Proving the ground-state spin of triafulvalene as a hopping varies

The molecule is C₆H₄, with the SMILES C1=CC1=C1C=C1. Its six carbons, numbered in that order, have one π orbital each, and the seven bonds are 1–2–3–4–5–6, 1–3 and 4–6. The Hamiltonian is H = −t Σ hᵢⱼ + U Σ nᵢ↑nᵢ↓, where hᵢⱼ = Σσ (c†ᵢσ cⱼσ + h.c.) hops along a bond. Here t = 1 and U = 4, so energies are in units of t.

Let H(λ) be this Hamiltonian with the hopping on 1–2 multiplied by λ. E(S) is the finite model's lowest energy with six electrons and total spin S. Which spin is lowest at each point of 0.4 ≤ λ ≤ 1?

Lower bounds are rounded down, intervals where the spin is proved are rounded inwards, and those that contain a crossing outwards. Percentages come from the printed intervals.

Values on a grid prove nothing in between, but each E is a minimum of functions linear in λ, and so is concave. It therefore lies above the chord through any two lower bounds, between their points, and below the straight line ⟨H(λ)⟩ of any one trial state, whose slope is that state's hopping energy on the scaled bonds per unit λ. The lower bounds below come from verified Cholesky factorizations (the numbers of multiplets are 175 for S = 0 and 189 for S = 1; 0.2 s in all), and the lines from the lowest state at each point, rounded upwards.

λ | E(0) ≥ | line above E(0) | E(1) ≥ | line above E(1) | other spins ≥
0.4 | −2.8238 | −2.8142 − 0.0237λ | −2.9467 | −2.9232 − 0.0584λ | −1.8987
0.6 | −2.9071 | −2.3222 − 0.9746λ | −2.9603 | −2.9135 − 0.0777λ | −1.9016
0.655 | −2.9626 | −2.2781 − 1.0449λ | −2.9647 | −2.91 − 0.0832λ | −1.9028
1 | −3.3840 | −2.0164 − 1.3675λ | −2.9998 | −2.1574 − 0.8422λ | −1.9135

The lines above E(1) from λ = 0.4 and 0.6 meet at λ ≈ 0.5026, at a height of −2.9526. The nearest rival chord, under E(0), is at −2.8665 there and clears both ends too, so S = 1 on that whole interval. The points were chosen one at a time, each near the middle of a long stretch that was still open. Using every interval's chords and the lines from its two ends, they decide this much:

point added | proved | share of the range left open
0.4 and 1 | S = 1 on (0.4, 0.54); S = 0 on (0.7, 1) | 27%
0.6 | S = 1 on (0.4, 0.647); S = 0 on (0.661, 1) | 2.3%
0.655 | S = 1 on (0.4, 0.65666); S = 0 on (0.65733, 1) | 0.11%

The triplet and the singlet cross somewhere in 0.65666 ≤ λ ≤ 0.65733. At λ = 0.655 their lines' slopes are −0.0832 and −1.0449, so raising λ favours the singlet.